The one-dimensional soft-Coulomb model of He₃²⁺

Four electrons on a continuous line repel by w(r) = 1/√(r² + 1), in atomic units. Fixed nuclei of charges 2, 2 and 2 at x = −2, 0 and 2 attract each with v(x) = −2/√((x + 2)² + 1) − 2/√(x² + 1) − 2/√((x − 2)² + 1). E is the lowest singlet, and E′ the second singlet. Nuclear repulsion is not included.

Bounds, including those on v, orbital energies and Onsager's cost, are rounded outwards (lower ones down, upper ones up). Gaps and the percentage recovered come from the printed numbers.

Cutting the line at ±11 with Neumann conditions can only lower E, and v ≥ −0.556 outside. With one, two, three or four electrons out there, their repulsion dropped and the rest bounded as below, the energy is at least −8.263 − 0.556 = −8.819, −6.241 − 2 × 0.556 = −7.353, −3.446 − 3 × 0.556 = −5.114 or −4 × 0.556 = −2.224. So a lower bound for |x| < 11 holds on the whole line, up to −8.819.

At the nuclei, v(0) = −2/√5 − 2 − 2/√5 = −3.789 and v(2) = −2/√17 − 2/√5 − 2 = −3.379. Inside the cuts, orbitals 1 to 6 have energies of at least −3.446, −2.970, −2.493, −1.903, −1.470, −1.146. Dropping w gives E ≥ −2 × 3.446 − 2 × 2.970 = −12.832.

Onsager: w is positive definite, so the four electrons with countercharges 1.2, 1.3 and 1.2 at −2, 0 and 2 have energy ≥ 0, self-terms included. In place of their repulsion, v becomes −0.8/√((x + 2)² + 1) − 0.7/√(x² + 1) − 0.8/√((x − 2)² + 1), at a cost of ½(4 + 1.2² + 1.3² + 1.2²)w(0) + 3.12w(2) + 1.44w(4) ≤ 6.030. The new levels inside the cuts give E ≥ −2 × 1.250 − 2 × 0.967 − 6.030 = −10.464, recovering 77% of w's effect (about 3.07).

A preliminary trial state gives E ≤ −9.76. Bazley's inequality w ≥ P[P(w + c)⁻¹P]⁻¹P − c holds for any projection P and shift c > 0. If P keeps the orbital products with energy under the cutoff −9.76 + 6c, all others stay at or above −9.76, and a finite matrix gives the bound. Projected singly, the pairs in the orbitals (1,1,2,2), even or odd under exchange, would trade means for harmonic means:
pair | number | ⟨w⟩ | 1/⟨1/(w + 0.1)⟩ − 0.1
(1,1) even | 1 | 0.700 | 0.629
(1,2) odd | 3 | 0.569 − 0.127 ≈ 0.442 | 0.401
(1,2) even | 1 | 0.569 + 0.127 ≈ 0.696 | 0.627
(2,2) even | 1 | 0.558 | 0.443
First order is about −12.832 + 0.700 + 3 × 0.442 + 0.696 + 0.558 ≈ −9.552. The cutoff −9.16 keeps 94 singlets and gives −9.775. The best trial state's main configurations in the first eight orbitals have these uncertified weights.
orbitals | energy | in that matrix's lowest state | in the best trial state
(1,1,2,2) | −2 × 3.446 − 2 × 2.970 = −12.832 | 0.8140 | 0.8106
(1,2,2,3) | −3.446 − 2 × 2.970 − 2.493 = −11.879 | 0.0868 | 0.0872
(1,1,2,4) | −2 × 3.446 − 2.970 − 1.903 = −11.765 | 0.0783 | 0.0798
(1,1,3,3) | −2 × 3.446 − 2 × 2.493 = −11.878 | 0.0153 | 0.0158
(1,2,2,5) | −3.446 − 2 × 2.970 − 1.470 = −10.856 | 0.0011 | 0.0011
(1,2,3,4) | −3.446 − 2.970 − 2.493 − 1.903 = −10.812 | 0.0007 | 0.0007
(1,1,2,6) | −2 × 3.446 − 2.970 − 1.146 = −11.008 | 0.0005 | 0.0006
all others | – | 0.0033 | 0.0042

Rayleigh–Ritz with walls at ±11 gives upper bounds, and gaps are relative to w's effect, 3.07.
c | cutoff | Neumann states | lower | upper | gap | time
0.1 | −9.16 | 94 | −9.775 | −9.763 | 0.39% | 70 ms
0.3 | −7.96 | 276 | −9.7684 | −9.7646 | 0.12% | 0.12 s
0.7 | −5.56 | 1464 | −9.76581 | −9.76505 | 0.025% | 1.2 s
At the fixed cutoff −7.96, c = 0.015 gives −9.7707, c = 0.15 gives −9.7693, c = 0.3 gives −9.7684 and c = 0.33 gives only the omitted states' −7.96 − 6 × 0.33 = −9.94. Altogether −9.76581 ≤ E ≤ −9.76505.

The same method encloses the other state.
state | bound without w (inside the cuts) | main orbitals and weight | lower | upper | minus E
second singlet | −12.355 | (1,1,2,3), 76% | −9.2531 | −9.2515 | [0.51195, 0.51431]

Moving the three nuclei gives:
spacings | nuclear repulsion | that plus E | E′ − E
1, 1 | 8w(1) + 4w(2) = 7.4457 | [−4.1194, −4.1163] | [0.7043, 0.7101]
1.5, 1.5 | 8w(1.5) + 4w(3) = 5.7025 | [−4.9368, −4.9346] | [0.6253, 0.6321]
2, 2 | 8w(2) + 4w(4) = 4.547851 | [−5.21796, −5.21719] | [0.51195, 0.51431]
2.5, 2.5 | 8w(2.5) + 4w(5) = 3.7556 | [−5.2642, −5.2611] | [0.3913, 0.3977]
3.5, 3.5 | 8w(3.5) + 4w(7) = 2.7635 | [−5.1862, −5.1822] | [0.1783, 0.1881]
So along this path the total has a local minimum between (2, 2) and (3.5, 3.5).